Relaxation rate of a birth–death process with pairwise autocatalysis

A count n = 0, 1, 2, … rises by one at rate b(n) = 1 + 4n + 0.1n(n − 1) (inflow + division + pairwise autocatalysis) and falls by one at rate d(n) = n(n + 3) + 3 min(n, 3) (recombination with an excess partner + service). Bound the generator's gap Δ, with no cut-off on n.

Bounds are rounded outwards (lower ones down, upper ones up), and the constant B in Hardy's inequality is rounded up. Percentages come from the printed bounds.

For any observable f, the differences f(n+1) − f(n) decay under a tridiagonal matrix whose row n is −d(n), a(n) = b(n) + d(n+1), −b(n+1). Constants drop out, so its lowest level is Δ. A positive trial vector with successive ratios v(n) gives Chen's Barta-type bound Δ ≥ inf κ(n), κ = a(n) − d(n)/v(n−1) − b(n+1)v(n).
With v = 1, κ = 1.8n for n ≥ 3, and runs 3, 4.8, 6.6, 5.4, 7.2, 9, …. Its least value is at n = 0, so Δ ≥ 3.

From π(n+1)/π(n) = b(n)/d(n+1), the equilibrium π runs 0.825, 0.118, 0.037, 0.013, 0.0046, …, with median 0. Hardy's inequality gives Δ ≥ 1/(4B), where B is the largest product of a tail's probability and the resistance Σ1/(πb) between it and the median. From the unrounded π, the largest is 0.175 × 1.21 for n ≥ 1. So Δ ≥ 1/(4 × 0.212) ≥ 1.17.

To force κ ≥ x, take p(n) = b(n+1)v(n) from the pivots p(n) = a(n) − x − b(n)d(n)/p(n−1):
n | b | d | a | p at x = 4.2, rounded down | at 4.3, up
0 | 1 | 0 | 8 | 3.8 | 3.7
1 | 5 | 7 | 21 | 7.58 | 7.25
2 | 9.2 | 16 | 36.2 | 12.5 | 11.6
3 | 13.6 | 27 | 50.6 | 17 | 14.7
4 | 18.2 | 37 | 67.2 | 23.3 | 17.1
5 | 23 | 49 | 86 | – | 15.8
6 | 28 | 63 | 107 | – | −8.94
As p(4) ≥ b(5), continue with v = 1. Then κ(5 + j) − 4.2 ≥ 1.8j + 4.8 ≥ 0, so Δ ≥ 4.2. The pivot −8.94 shows that a finite block has a level at or below 4.3, so Δ ≤ 4.3.

The same two tests, with x optimized:
pivots kept | tail v | Δ ≥ | Δ ≤ | width over the best upper bound | seconds
2 | 1 | 3.68 | 5.72 | 48% | 0.03
4 | 1 | 4.15 | 4.58 | 10% | 0.03
6 | 1 | 4.248 | 4.326 | 1.8% | 0.02
7 | 1 | 4.2620 | 4.292 | 0.70% | 0.02
9 | 1 | 4.26857 | 4.2723 | 0.087% | 0.03
11 | 1 | 4.26926 | 4.26964 | 0.0089% | 0.02
13 | 1 | 4.26933 | 4.26937 | <0.001% | 0.02

So 4.26933 ≤ Δ ≤ 4.26937, a width of under 0.001% of the upper bound. Hardy reaches 27% of that bound, and v = 1 reaches 70%. The test function n has ⟨b⟩/Var n ≈ 2.08/0.468, about 1.04 times that bound (uncertified).